Casimir bounds for spins 2 on a polyhedron of 16 triangles and 4 quadrilaterals

All 14 sites have spin s = 2. H = Σ J Sᵢ·Sⱼ over 32 bonds:
J = 2 on 2–3, 2–10, 3–12, 6–7, 6–14, 7–8, 8–10, 12–14
J = 1 on the path 8–9–…–14, 1–2, 1–3, 1–4, 2–4, 2–7, 3–4, 3–6, 4–5, 4–6, 4–7, 5–6, 5–7, 8–11, 8–14, 9–11, 10–12, 11–13, 11–14
Bound E₀, the lowest of its 6.1×10⁹ energies, by splitting H into solvable pieces.

Bounds are rounded outwards (lower ones down, upper ones up). Gaps, the slack and its shares come from the printed numbers.

If H is a sum of pieces, E₀ is at least the sum of their lowest eigenvalues. S(A) sums the spins on the sites A, so S(A)² = Σ s(s+1) + 2Σ Sᵢ·Sⱼ. Two such spins of sizes a and b, coupled to c (written a ⊗ b → c), have S(A)·S(B) = [c(c+1) − a(a+1) − b(b+1)]/2. Images are under the 8 symmetries generated by (2 3)(6 7)(8 14)(9 13)(10 12), (1 5)(2 6)(3 7)(8 12)(9 13)(10 14) and (1 9 5 13)(2 8 6 12)(3 10 7 14)(4 11).

Minimizing each bond, E₀ ≥ −24×2×(2 + 1) − 8×2×2×(2 + 1) = −240. That would need S₄·S(1,2,3,5,6,7) = −6×6 = −36, below its minimum −26.

A star is a site with some of its neighbours. A linear program shares the couplings among stars:
  S₄·S(1,2,3,5,6,7) ≥ −2×(12 + 1) = −26; likewise S₁₁·S(8,9,10,12,13,14)
  0.5 S₂·S(1,3,7,10) ≥ −0.5×2×(8 + 1) = −9 [8 images]
  0.5 S₂·S(1,3,10) ≥ −0.5×2×(6 + 1) = −7 [8 images]
Pairs in several pieces get their full J: 2×0.5 = 1 on 1–2, 2–7; 4×0.5 = 2 on 2–3, 2–10 (and pairs equivalent by symmetry). So E₀ ≥ −2×26 − 8×9 − 8×7 = −180. No weights do better: ⟨Sᵢ·Sⱼ⟩ = −4.5 on 1–2; −5 on 1–4; −4 on 2–3, 2–4, 2–7; −5.5 on 2–10 (and images) obeys all such inequalities at this energy. But it makes S(1,2,3,4)² = 24 + 2×(−2×4.5 − 5 − 3×4) = −28, below its minimum 0.

Adding triangles and tetrahedra:
  0.5 S(1,2,3,4)² ≥ 0; likewise S(4,5,6,7)², S(8,9,10,11)² and S(11,12,13,14)²
  0.5 S₂·S(3,10) ≥ −0.5×2×(4 + 1) = −5 [8 images]
  0.5 S₂·S(7,10) ≥ −0.5×2×(4 + 1) = −5 [8 images]
Pairs in several pieces get their full J: 1 + 2×0.5 = 2 on 2–3; 2×0.5 = 1 on 2–7; 4×0.5 = 2 on 2–10 (and pairs equivalent by symmetry). Subtract the squares' s(s+1) terms, 8×6 = 48. So E₀ ≥ −8×5 − 8×5 − 48 = −128. Bicliques such as S(2,4)·S(1,3,7) gain nothing.

S(A)², S(B)² and S(A)·S(B) commute, so mixed pieces are solvable too, bonded or not:
  −(4/41) S(1,4)·S(6,10,12,14) + (13/164) S(1,4)² + (7/328) S(6,10,12,14)² is least at 4 ⊗ 8 → 12: −(4/41)×32 + (13/164)×20 + (7/328)×72 = 0 [8 images]
  (49/82) S₂·S(1,3,4,7,10) + (7/82) S(1,3,4,7,10)² is least at 2 ⊗ 7 → 5: (49/82)×(−16) + (7/82)×56 = −196/41 [8 images]
  −(4/41) S₂·S(6,7,8,9,11) + (2/41) S(6,7,8,9,11)² is least at 2 ⊗ 2 → 4: −(4/41)×4 + (2/41)×6 = −4/41 [8 images]
  −(47/328) S₂·S(6,7,8,12,14) + (33/656) S(6,7,8,12,14)² is least at 2 ⊗ 2 → 4: −(47/328)×4 + (33/656)×6 = −89/328 [8 images]
  (5/82) S₂·S(1,3,4,10) + (1/82) S(1,3,4,10)² is least at 2 ⊗ 5 → 3: (5/82)×(−12) + (1/82)×30 = −15/41 [8 images]
  −(3/41) S₂·S(4,5,6) + (1/41) S(4,5,6)² is least at 2 ⊗ 3 → 5: −(3/41)×6 + (1/41)×12 = −6/41 [8 images]
  −(139/328) S₂·S₈ ≥ −(139/328)×2×2 = −139/82; likewise S₂·S₁₂, S₃·S₁₀, S₃·S₁₄, S₆·S₈, S₆·S₁₂, S₇·S₁₀ and S₇·S₁₄
Pairs in several pieces get their full J: 49/82 + 7/41 + 4/41 + 5/82 + 2/41 + 1/41 = 1 on 1–2; 2×7/41 + 2×13/82 + 2×4/41 + 2×2/41 + 2×1/41 = 1 on 1–4; 7/41 − 3/41 − 4/41 = 0 on 1–6; 4/41 − 4/41 = 0 on 1–8; 7/41 + 4/41 + 1/41 − 3×4/41 = 0 on 1–10; 2×49/82 + 4×33/328 + 2×4/41 + 2×5/82 + 2×7/164 = 2 on 2–3, 2–10; 49/82 + 2×7/41 + 4/41 + 5/82 + 2/41 + 1/41 − 3/41 − 4/41 = 1 on 2–4; 2×7/41 + 2×33/328 + 2×7/164 − 2×3/41 − 2×4/41 − 2×47/328 = 0 on 2–6; 2×49/82 + 2×33/328 + 2×7/164 − 2×4/41 − 2×47/328 = 1 on 2–7; 2×7/41 + 3×33/328 + 4/41 + 7/164 + 1/41 − 4/41 − 2×47/328 − 139/328 = 0 on 2–8; 7/41 + 2×4/41 + 1/41 − 4×4/41 = 0 on 2–11; 2×33/328 + 2×7/164 − 2×47/328 = 0 on 2–14 (and pairs equivalent by symmetry). Subtract the squares' s(s+1) terms, (845/82)×6 = 2535/41. So E₀ ≥ −8×196/41 − 8×4/41 − 8×89/328 − 8×15/41 − 8×6/41 − 8×139/82 − 2535/41 = −4948/41.

Any state's mean energy bounds E₀ from above. A collinear state with 2, 4, 6, 8, 11, 12 down frustrates 1–3, 2–4, 4–6, 5–7, 8–11, 9–10, 11–12, 13–14 and gives −8×8 − 16×4 + 8×4 = −96. In a coupled state Sᵢ acts as gᵢS(A) (projection theorem), with g = 1 at first. Joining A to B adds the energy K times the product S(A)·S(B), where K = Σ J gᵢgⱼ over the bonds between them:
  Align S(1,5) to 4: g = 1/2.
  Align S(2,8,12) to 6: g = 1/3.
  Align S(3,7,14) to 6: g = 1/3.
  Align S(9,13) to 4: g = 1/2.
  S(1,5) with S₄, 4 ⊗ 2 → 2: product (6 − 20 − 6)/2 = −10, K = 2×1×(1/2) = 1, energy −10; g scales by (20 − 10)/6 = 5/3 and −2/3.
  S(2,8,12) with S₁₀, 6 ⊗ 2 → 4: product (20 − 42 − 6)/2 = −14, K = 2×2×(1/3) + 1×(1/3) = 5/3, energy −70/3; g scales by (42 − 14)/20 = 7/5 and −2/5.
  S(1,4,5) with S(9,13), 2 ⊗ 4 → 2: product (6 − 6 − 20)/2 = −10, K = 0, energy 0; g scales by (6 − 10)/6 = −2/3 and 5/3.
  S(2,8,10,12) with S₆, 4 ⊗ 2 → 6: product (42 − 20 − 6)/2 = 8, K = 0, energy 0; g scales by (20 + 8)/42 = 2/3 and 1/3.
  S(1,4,5,9,13) with S₁₁, 2 ⊗ 2 → 0: product (0 − 6 − 6)/2 = −6, K = 2×1×(5/6) = 5/3, energy −10.
  S(2,6,8,10,12) with S(3,7,14), 6 ⊗ 6 → 0: product (0 − 42 − 42)/2 = −42, K = 4×2×(14/45)×(1/3) + 2×1×(14/45)×(1/3) + 1×(1/3)×(1/3) + 2×2×(1/3)×(1/3) = 43/27, energy −602/9.
So E₀ ≤ −2×10 − 70/3 − 602/9 = −992/9, with S = 0.

method | certified E₀ | relative gap to −113.09
32 bonds | ≥ −240.00 | 112%
+ 338 stars | ≥ −180.00 | 59%
+ 24 triangles and tetrahedra | ≥ −128.00 | 13%
+ 46 bicliques | ≥ −128.00 | 13%
56 pieces as above | ≥ −120.69 | 6.7%
best mixed pieces found on pairs, ≤ 6 connected sites, stars or bicliques (0.3 s) | ≥ −120.21 | 6.3%
SDP, ⟨O†O⟩ ≥ 0 for O linear in the spins (17 moments, <0.1 s) | ≥ −144.01 | 27%
SDP, O quadratic (594 moments, 0.7 s) | ≥ −113.71 | 0.55%
collinear | ≤ −96.00 | 15%
coupled | ≤ −110.22 | 2.5%
matrix-product state (80 multiplets kept, S = 0, 4 s) | ≤ −113.09 | 0

Uncertified ⟨Sᵢ·Sⱼ⟩, averaged over images, in the matrix-product state (coupled state in brackets): −0.16 (0.00) on 1–2, −4.97 (−5.00) on 1–4, −4.66 (−4.51) on 2–3, −0.01 (0.00) on 2–4, −4.20 (−4.51) on 2–7, −4.72 (−4.51) on 2–10. The last split's slack, −113.09 + 120.69 = 7.6, divides among its pieces by how far their means in that state (from unrounded correlations) exceed their minima:
piece | mean | minimum | share with images
−(4/41) S(1,4)·S(6,10,12,14) + (13/164) S(1,4)² + (7/328) S(6,10,12,14)² | 0.232 | 0 | 24%
(49/82) S₂·S(1,3,4,7,10) + (7/82) S(1,3,4,7,10)² | −4.564 | −196/41 | 23%
−(4/41) S₂·S(6,7,8,9,11) + (2/41) S(6,7,8,9,11)² | 0.093 | −4/41 | 20%
−(47/328) S₂·S(6,7,8,12,14) + (33/656) S(6,7,8,12,14)² | −0.138 | −89/328 | 14%
−(139/328) S₂·S₈ | −1.624 | −139/82 | 7%
−(3/41) S₂·S(4,5,6) + (1/41) S(4,5,6)² | −0.089 | −6/41 | 6%
(5/82) S₂·S(1,3,4,10) + (1/82) S(1,3,4,10)² | −0.319 | −15/41 | 5%
Rounding makes the shares total 99%.